A wire network of nine cells at flux 1/10 per square

1 · · · ·
2 2 3 4 5
6 7 7 8 9

Equal digits mark the unit squares of one cell, and thin wires follow the cells' outlines. With f = 1/10 flux quanta per square, bound the lowest eigenvalue λ of (−i d/ds − a)², where a is the vector potential along a wire and junctions are Kirchhoff. In a superconductor, λ sets the Little–Parks shift of Tc.

Bounds are rounded outwards (lower ones down, upper ones up). Percentages come from the printed bounds.

From the picture's lower left corner, the junctions are at A(0, 2), B(1, 2), C(2, 2), D(3, 2), E(4, 2), F(0, 1), G(1, 1), H(2, 1), I(3, 1), J(4, 1), K(5, 1), L(1, 0), M(3, 0), N(4, 0). A ring of length P whose flux is δ from an integer costs at least (2πδ/P)². Share out each wire's kinetic energy among rings:

cells enclosed | wires | P | flux | level | share | share×level ≥
1 | AB AB′ | 4 | 1/10 | π²/400 | 2/5 | 0.0098
5, 9 | EJ EK JN KN | 6 | 1/5 | π²/225 | 3/10 | 0.0131
1, 2, 6 | AB′ AF BC CH FL GH GL | 10 | 2/5 | 4π²/625 | 3/10 | 0.0189
1, 2, 7 | AB′ AF BC CH FG GL HI IM LM | 12 | 1/2 | π²/144 | 1/10 | 0.0068
2, 3, 7 | AB AF BC CD DI FG GL IM LM | 10 | 1/2 | π²/100 | 1/5 | 0.0197
2, 6, 7 | AB AF BC CH FL HI IM LM | 10 | 1/2 | π²/100 | 1/5 | 0.0197
4, 5, 8 | DE DI EK IM JK JN MN | 8 | 3/10 | 9π²/1600 | 3/10 | 0.0166
4, 5, 9 | DE DI EK IJ JN KN | 8 | 3/10 | 9π²/1600 | 1/5 | 0.0111
1, 2, 3, 4 | AB′ AF BC CD DE EJ FG GH HI IJ | 12 | 1/2 | π²/144 | 1/5 | 0.0137
3, 4, 5, 8 | CD CH DE EK HI IM JK JN MN | 10 | 2/5 | 4π²/625 | 1/10 | 0.0063
3, 4, 7, 8 | CD CH DE EJ GH GL JN LM MN | 10 | 1/2 | π²/100 | 1/10 | 0.0098
3, 4, 8, 9 | CD CH DE EJ HI IM JK KN MN | 10 | 2/5 | 4π²/625 | 1/10 | 0.0063
3, 7, 8, 9 | CD CH DI GH GL IJ JK KN LM MN | 12 | 1/2 | π²/144 | 1/10 | 0.0068
5, 7, 8, 9 | EJ EK GH GL HI IJ KN LM MN | 12 | 1/2 | π²/144 | 1/10 | 0.0068
6, 7, 8, 9 | FG FL GH HI IJ JK KN LM MN | 12 | 1/2 | π²/144 | 1/5 | 0.0137

No wire's shares may exceed 1 in all, and each wire collects share×level from every ring through it. The phase θ is for later.

wire | cells beside it | ℓ | θ = 2πf∫x dy | share used | cost per probability
AB | 1, 2 | 1 | 0 | 4/5 | 0.0098 + 0.0197 + 0.0197 = 0.0492
AB′ | 1 | 3 | −π/5 | 1 | 0.0098 + 0.0189 + 0.0068 + 0.0137 = 0.0492
AF | 2 | 1 | 0 | 1 | 0.0189 + 0.0068 + 0.0197 + 0.0197 + 0.0137 = 0.0788
BC | 2 | 1 | 0 | 1 | 0.0189 + 0.0068 + 0.0197 + 0.0197 + 0.0137 = 0.0788
CD | 3 | 1 | 0 | 4/5 | 0.0197 + 0.0137 + 0.0063 + 0.0098 + 0.0063 + 0.0068 = 0.0626
CH | 2, 3 | 1 | −2π/5 | 1 | 0.0189 + 0.0068 + 0.0197 + 0.0063 + 0.0098 + 0.0063 + 0.0068 = 0.0746
DE | 4 | 1 | 0 | 1 | 0.0166 + 0.0111 + 0.0137 + 0.0063 + 0.0098 + 0.0063 = 0.0638
DI | 3, 4 | 1 | −3π/5 | 4/5 | 0.0197 + 0.0166 + 0.0111 + 0.0068 = 0.0542
EJ | 4, 5 | 1 | −4π/5 | 4/5 | 0.0131 + 0.0137 + 0.0098 + 0.0063 + 0.0068 = 0.0497
EK | 5 | 2 | −π | 1 | 0.0131 + 0.0166 + 0.0111 + 0.0063 + 0.0068 = 0.0539
FG | 2, 6 | 1 | 0 | 7/10 | 0.0068 + 0.0197 + 0.0137 + 0.0137 = 0.0539
FL | 6 | 2 | 0 | 7/10 | 0.0189 + 0.0197 + 0.0137 = 0.0523
GH | 2, 7 | 1 | 0 | 1 | 0.0189 + 0.0137 + 0.0098 + 0.0068 + 0.0068 + 0.0137 = 0.0697
GL | 6, 7 | 1 | −π/5 | 9/10 | 0.0189 + 0.0068 + 0.0197 + 0.0098 + 0.0068 + 0.0068 = 0.0688
HI | 3, 7 | 1 | 0 | 1 | 0.0068 + 0.0197 + 0.0137 + 0.0063 + 0.0063 + 0.0068 + 0.0137 = 0.0733
IJ | 4, 8 | 1 | 0 | 4/5 | 0.0111 + 0.0137 + 0.0068 + 0.0068 + 0.0137 = 0.0521
IM | 7, 8 | 1 | −3π/5 | 1 | 0.0068 + 0.0197 + 0.0197 + 0.0166 + 0.0063 + 0.0063 = 0.0754
JK | 5, 9 | 1 | 0 | 4/5 | 0.0166 + 0.0063 + 0.0063 + 0.0068 + 0.0137 = 0.0497
JN | 8, 9 | 1 | −4π/5 | 1 | 0.0131 + 0.0166 + 0.0111 + 0.0063 + 0.0098 = 0.0569
KN | 9 | 2 | −π | 1 | 0.0131 + 0.0111 + 0.0063 + 0.0068 + 0.0068 + 0.0137 = 0.0578
LM | 7 | 2 | 0 | 1 | 0.0068 + 0.0197 + 0.0197 + 0.0098 + 0.0068 + 0.0068 + 0.0137 = 0.0833
MN | 8 | 1 | 0 | 1 | 0.0166 + 0.0063 + 0.0098 + 0.0063 + 0.0068 + 0.0068 + 0.0137 = 0.0663

The cheapest wire bounds the whole, so λ ≥ 0.0492, set by AB and AB′. From above, London's trial state has constant modulus. If its phase winds (0, 0, 0, 0, 0, 0, 0, 0, 0) times around the cells, its loop currents 2πj obey Kirchhoff's equations, with lengths as resistances and winding − flux as the source:

4j₁ − j₂ = −1/10
−j₁ + 6j₂ − j₃ − j₆ − j₇ = −1/5
−j₂ + 4j₃ − j₄ − j₇ = −1/10
−j₃ + 4j₄ − j₅ − j₈ = −1/10
−j₄ + 4j₅ − j₉ = −1/10
−j₂ + 4j₆ − j₇ = −1/10
−j₂ − j₃ − j₆ + 6j₇ − j₈ = −1/5
−j₄ − j₇ + 4j₈ − j₉ = −1/10
−j₅ − j₈ + 4j₉ = −1/10

Thus j ≈ (−0.0452, −0.0810, −0.0875, −0.0827, −0.0609, −0.0668, −0.0863, −0.0825, −0.0608), and Σj×(right side) ≈ 0.08210. Times 4π², over the total length 28, this gives λ ≤ 0.1158. The windings (0, 0, 0, 0, 0, 0, 1, 0, 0) give the next-lowest value, 0.1733.

Solving on each wire gives an exact count. The levels below k² number Σ⌊kℓ/π⌋ plus the negative pivots of the Hermitian matrix with diagonal Σ cot kℓ and off-diagonals −Σexp(iθ)/sin kℓ.

Here every kℓ is below π, so only the pivots count.

k | pivots, A to N | count
0.3279 | 6.54, 3.93, 6.36, 7.30, 5.86, 4.25, 6.55, 5.07, 7.20, 8.00, 3.04, 0.900, 3.60, 0.0058 | 0
0.3281 | 6.54, 3.93, 6.36, 7.30, 5.85, 4.25, 6.55, 5.06, 7.19, 8.00, 3.03, 0.893, 3.58, −0.0058 | 1

The count gives 0.10751 ≤ λ ≤ 0.10765. The rings reach 46% of that upper bound, and London's exceeds it by 7.6%.

The three methods at this and other fields:

flux f | rings' bound, best shares | λ | London's bound | windings
1/16 | 0.0237 | 0.0443 to 0.0444 | 0.0453 | (0, 0, 0, 0, 0, 0, 0, 0, 0)
1/10 | 0.0505 | 0.10751 to 0.10765 | 0.116 | (0, 0, 0, 0, 0, 0, 0, 0, 0)
1/8 | 0.0685 | 0.133 to 0.134 | 0.178 | (0, 0, 0, 0, 0, 0, 1, 0, 0)
3/16 | 0.0904 | 0.193 to 0.194 | 0.252 | (0, 0, 0, 0, 0, 0, 1, 0, 0)
1/4 | 0.119 | 0.229 to 0.230 | 0.319 | (0, 1, 0, 0, 0, 0, 1, 0, 0)
3/8 | 0.0954 | 0.281 to 0.282 | 0.400 | (0, 1, 0, 1, 0, 0, 1, 0, 1)
1/2 | 0.126 | 0.367 to 0.368 | 0.483 | (0, 1, 1, 0, 1, 0, 1, 1, 0)